NH⁷⁺ at a bond length of 2.5, 4pπ state: a lower bound for an excited state, by cutting at its nodes

An electron moves around two fixed nuclei on the z axis: A, of charge 7, at z = −1.25, and B, of charge 1, at z = 1.25. Its distances are a from A and b from B. In atomic units, without the constant Coulomb energy between A and B,
  H = −∇²/2 + V, with V = −7/a − 1/b.
Use the prolate spheroidal coordinates λ = 2(a + b)/5 and μ = 2(a − b)/5, and let p = λ² − μ², so that λ ≥ 1, −1 ≤ μ ≤ 1 and V = 24μ/(5p) − 32λ/(5p). The eigenfunctions with angular momentum 1 about the axis can be taken to be (x + iy) times a function of λ times a function of μ. E is the energy of the one with two nodes in λ and no nodes in μ, named here by its united-atom limit. Numerically, E ≈ −1.75696 (computed). The task is to prove E ≥ −1.76 without a basis set.

With the factor x + iy taken out, 3.125p(H + 1.76) acts as the sum of
  L = −(λ² − 1)∂²/∂λ² − 4λ∂/∂λ + 5.5λ² − 20λ and
  M = −(1 − μ²)∂²/∂μ² + 4μ∂/∂μ + 15μ − 5.5μ².
Let F be L's eigenvalue with two nodes, and G be M's with no nodes. If −1.76 is replaced by a higher energy, F + G falls, because p > 0, and it vanishes at E. So the claim is that F + G ≥ 0. Numerically F ≈ 9.2866 and G ≈ −9.2392, so the two lower bounds can afford to lose 0.0474 between them.

To bound an eigenvalue with n nodes, cut the range at any n points. Vanishing there is n conditions, so by the min–max principle the eigenvalue is at least the lowest of the pieces' own lowest eigenvalues, for functions that vanish at the cuts. Nothing is lost if the cuts are at the true nodes. By Barta's inequality, a piece's lowest eigenvalue is at least the infimum of w = Lφ/φ, or Mφ/φ, for any smooth φ that is positive inside it. Take φ to be exp(−S) times a factor that vanishes at the cuts, with separate coefficients in S on each piece. Each round works on one variable, and first tries moving its cuts, if any are free to move. If there are none, or that wins back too little of the loss, it adds a term instead. The terms to try are drawn at random from a short list, with some constants sized from the computed mean of λ on its outermost piece. They are judged by the total over the pieces, since moving the cuts can share out a gain. Optimized values are only computed. The losses come from the printed numbers, as does the final percentage, which is rounded up.

A hydrogen-like 4p orbital with this energy has its radial nodes at r ≈ 0.737 and 1.93. At that distance from the axis in the midplane, λ = √(1 + 0.64r²), so first cut at λ = 1.2 and 1.8. With only λ in S, some piece has no bound (computed), so include ln(λ) too.
On 1 ≤ λ ≤ 1.2, with φ = (1.2 − λ) exp(−αλ − β ln(λ)),
  w = −β(λ² − 1)/λ² + 4β + (4α − 20)λ + 5.5λ² − 2β(λ² − 1)/(λ(1.2 − λ)) − 2α(λ² − 1)/(1.2 − λ) + 4λ/(1.2 − λ) − (β/λ + α)²(λ² − 1).
The best choice is α ≈ 7.574 and β ≈ −2.760, for which inf w ≈ 24.8.
On 1.2 ≤ λ ≤ 1.8, with φ = (1.8 − λ)(λ − 1.2) exp(−αλ − β ln(λ)),
  w = −β(λ² − 1)/λ² + 4β + (4α − 20)λ + 5.5λ² + 2β(3 − 2λ)(λ² − 1)/(λ(1.8 − λ)(λ − 1.2)) − (2 + 12λ − 10λ²)/((1.8 − λ)(λ − 1.2)) + 2α(3 − 2λ)(λ² − 1)/((1.8 − λ)(λ − 1.2)) − (β/λ + α)²(λ² − 1).
The best choice is α ≈ 1.166 and β ≈ 3.147, for which inf w ≈ 14.7.
On λ ≥ 1.8, with φ = (λ − 1.8) exp(−αλ − β ln(λ)),
  w = −β(λ² − 1)/λ² + 4β + (4α − 20)λ + 5.5λ² + 2β(λ² − 1)/(λ(λ − 1.8)) + 2α(λ² − 1)/(λ − 1.8) − 4λ/(λ − 1.8) − (β/λ + α)²(λ² − 1).
The best choice is α ≈ 2.34 and β ≈ −1.17, for which inf w ≈ −0.5.

μ needs no cut.
On −1 ≤ μ ≤ 1, with φ = exp(−αμ),
  w = −α²(1 − μ²) + (15 − 4α)μ − 5.5μ².
The best choice is α ≈ 2.84, for which inf w ≈ −9.357.

Round 1. The bounds lose 9.8 on F and 0.12 on G, so work on F. The lowest piece is λ ≥ 1.8. A piece's level rises as it shrinks, so adjust the cuts numerically, towards equal bounds. Rounded, the new cuts are at λ = 1.349 and 2.253, and inf w on the pieces is 8.74, 8.81 and 8.78.

Round 2. The bounds lose 0.55 on F and 0.12 on G, so work on F. An attempt to move the cuts gains little. The piece whose bound is furthest below its own computed level is λ ≥ 2.253, where the best S is about 2.345λ − 1.94 ln(λ), for which w is 67.17, 10.31, 9.24, 15.10 and 28.10 at λ = 2.3, 2.7, 3.5, 5.5 and 9.5. Try another term in S:
  term | inf w on each piece
  λ² | 8.80, 8.82, 8.78
  ln(1 + λ) | 8.80, 8.82, 9.92
  1/(5 + λ) | 8.80, 8.82, 9.91
  λ³ | 8.80, 8.82, 8.78
  1/λ | 8.79, 8.82, 9.94
On the unbounded piece, λ² or λ³ would send w to −∞, so neither is ever used there, and the last entry in such a row is just the old bound.
Keep 1/λ, which has the highest total, so that S = αλ + β ln(λ) + γ/λ.

Round 3. The bounds lose 0.50 on F and 0.12 on G, so work on F. The lowest piece is 1 ≤ λ ≤ 1.349. A piece's level rises as it shrinks, so adjust the cuts numerically, towards equal bounds. Rounded, the new cuts are at λ = 1.3419 and 2.2265, and inf w on the pieces is 9.249, 9.255 and 9.253.

Round 4. The bounds lose 0.038 on F and 0.12 on G, so work on G. The best S is about 2.84μ, for which w is −9.26, −9.24, −8.07, −6.20 and −3.51 at μ = −0.9, −0.5, 0, 0.4 and 0.8. Try another term in S:
  term | inf w
  ln(1 + μ²) | −9.2997
  1/(2 + μ) | −9.2985
  μ² | −9.2608
  ln(2 + μ) | −9.2881
  μ⁴ | −9.3011
Keep μ², so that S = αμ + βμ².

Round 5. The bounds lose 0.038 on F and 0.022 on G, so work on F. An attempt to move the cuts gains little. The piece whose bound is furthest below its own computed level is λ ≥ 2.2265, where the best S is about 2.05647λ + 1.086 ln(λ) + 6.7/λ, for which w is 13.878, 9.254, 9.273, 11.169 and 40.293 at λ = 2.3, 2.7, 3.5, 5.5 and 9.5. Try another term in S:
  term | inf w on each piece
  1/(5 + λ) | 9.255, 9.255, 9.315
  ln(1 + λ) | 9.255, 9.255, 9.287
  ln(5 + λ) | 9.255, 9.255, 9.270
Keep 1/(5 + λ), which has the highest total, so that S = αλ + β ln(λ) + γ/λ + δ/(5 + λ).

Round 6. The bounds lose 0.032 on F and 0.022 on G, so work on F. The lowest piece is 1 ≤ λ ≤ 1.3419. A piece's level rises as it shrinks, so adjust the cuts numerically, towards equal bounds. Rounded, the new cuts are at λ = 1.34153 and 2.22509, and inf w on the pieces is 9.2790, 9.2794 and 9.2790.

The bounds are now about 9.2790 and −9.2608, whose sum is safely positive. So it is enough to prove F ≥ 9.27 and G ≥ −9.27. On each piece, try subsets of the terms, and keep the fewest that leave room for rounding. Round their coefficients one at a time, optimizing the rest again. With these rounded coefficients, each piece's inequality is one for a polynomial on an interval, and is proved by Bernstein subdivision:
  1 ≤ λ ≤ 1.34153: φ = (1.34153 − λ) exp(−S) with S = 9.16λ + 2.2 ln(λ) + 300/(5 + λ) gives w ≥ 9.27
  1.34153 ≤ λ ≤ 2.22509: φ = (2.22509 − λ)(λ − 1.34153) exp(−S) with S = 2.3338λ − 0.2 ln(λ) − 0.07/λ gives w ≥ 9.27
  λ ≥ 2.22509: φ = (λ − 2.22509) exp(−S) with S = 1.5754λ + 21.59 ln(λ) + 21.7/λ + 300/(5 + λ) gives w ≥ 9.27
  −1 ≤ μ ≤ 1: φ = exp(−S) with S = 3.01μ + 0.1μ² gives w ≥ −9.27
Hence F + G ≥ 0, and E ≥ −1.76, which is within 0.18% of the computed E.